Casimir bounds for a Heisenberg magnet on the infinite square lattice with diagonal bonds

Site i has spin sᵢ and spin vector Sᵢ (ħ = 1), for which its name also stands. Letters name the sites of a cell, subscripts give the cell's coordinates, and H is the sum of h over all translations. Enclose the ground-state energy per cell, e₀, for
  (a) h = a₀₀·a₁₀ + a₀₀·a₀₁ + a₀₀·a₁₁ + a₀₁·a₁₀, with all spins 2
  (b) h = a₀₀·a₁₀ + a₀₀·a₀₁ + 2a₀₀·a₁₁ + 2a₀₁·a₁₀, with all spins 5/2

(a) Giving each term its own lowest eigenvalue, e₀ ≥ −24. Larger blocks can do better, and the addition of angular momenta solves some of them. Translates of a term count as the same term.

If the spins of two groups of sites add up to p ≥ q, the scalar product of their spin vectors is at least −q(p + 1). Allowing stars (a site with some of its neighbours), write h as the sum of the left sides in
  (1/2)a₁₁·(a₀₀ + a₁₀ + a₂₀ + a₀₁ + a₂₁ + a₀₂ + a₁₂ + a₂₂) ≥ −(1/2)·2·17 = −17
The shared terms add up: (1/2)·2 = 1 for a₀₀·a₁₁, a₀₀·a₀₁, a₀₁·a₁₀, a₀₀·a₁₀. So e₀ ≥ −17.

Over all pairs of a group with total spin S, Σ Sᵢ·Sⱼ = [S(S+1) − Σ sᵢ(sᵢ+1)]/2. Allowing fully connected groups, write h as the sum of the left sides in
  (1/4)a₁₁·(a₀₀ + a₂₀ + a₀₂ + a₂₂) ≥ −(1/4)·2·9 = −9/2
  (1/2)[a₀₀·a₁₀ + a₀₀·a₀₁ + a₀₀·a₁₁ + a₁₀·a₀₁ + a₁₀·a₁₁ + a₀₁·a₁₁] ≥ (1/2)(0 − 4·6)/2 = −6
Here (1/4)·2 + 1/2 = 1 for a₀₀·a₁₁, a₀₁·a₁₀; (1/2)·2 = 1 for a₀₀·a₁₀, a₀₀·a₀₁. So e₀ ≥ −21/2 = −10.5. Allowing bipartite blocks (two groups with every bond between them) gains nothing.

For an upper bound, take the state, repeated under the translations (x, y) with y even, with
  a₀₀ᶻ = −2, a₀₁ᶻ = 2
A bond between separate factors of the state gives ⟨Sᵢᶻ⟩⟨Sⱼᶻ⟩. Two cells give e₀ ≤ [(−2)·(−2) + (−2)·2 + (−2)·2 + (−2)·2 + 2·2 + 2·(−2) + 2·(−2) + 2·(−2)]/2 = −8.

Hence −10.5 ≤ e₀ ≤ −8, a gap of 31% of the trial energy's depth below the spectrum's mean (at 0).

(b) Term by term, e₀ ≥ −105/2.

Allowing stars, write h as the sum of the left sides in
  (1/2)a₁₁·(a₀₀ + a₂₀ + a₀₂ + a₂₂) ≥ −(1/2)·(5/2)·11 = −55/4
  (1/2)a₁₁·(a₀₀ + a₁₀ + a₂₀ + a₀₁ + a₂₁ + a₀₂ + a₁₂ + a₂₂) ≥ −(1/2)·(5/2)·21 = −105/4
Here (1/2)·2 + (1/2)·2 = 2 for a₀₀·a₁₁, a₀₁·a₁₀; (1/2)·2 = 1 for a₀₀·a₀₁, a₀₀·a₁₀. So e₀ ≥ −40.

Allowing fully connected groups, write h as the sum of the left sides in
  (3/4)a₁₁·(a₀₀ + a₂₀ + a₀₂ + a₂₂) ≥ −(3/4)·(5/2)·11 = −165/8
  (1/2)[a₀₀·a₁₀ + a₀₀·a₀₁ + a₀₀·a₁₁ + a₁₀·a₀₁ + a₁₀·a₁₁ + a₀₁·a₁₁] ≥ (1/2)(0 − 4·(35/4))/2 = −35/4
Here (3/4)·2 + 1/2 = 2 for a₀₀·a₁₁, a₀₁·a₁₀; (1/2)·2 = 1 for a₀₀·a₁₀, a₀₀·a₀₁. So e₀ ≥ −235/8 = −29.375. Allowing bipartite blocks gains nothing.

For an upper bound, take the state, repeated under the translations (x, y) with y even, with
  a₀₀ᶻ = −5/2, a₀₁ᶻ = 5/2
Two cells give e₀ ≤ [(−5/2)·(−5/2) + (−5/2)·(5/2) + 2·(−5/2)·(5/2) + 2·(−5/2)·(5/2) + (5/2)·(5/2) + (5/2)·(−5/2) + 2·(5/2)·(−5/2) + 2·(5/2)·(−5/2)]/2 = −25.

Hence −29.375 ≤ e₀ ≤ −25, a gap of 18% of the trial energy's depth below the spectrum's mean (at 0).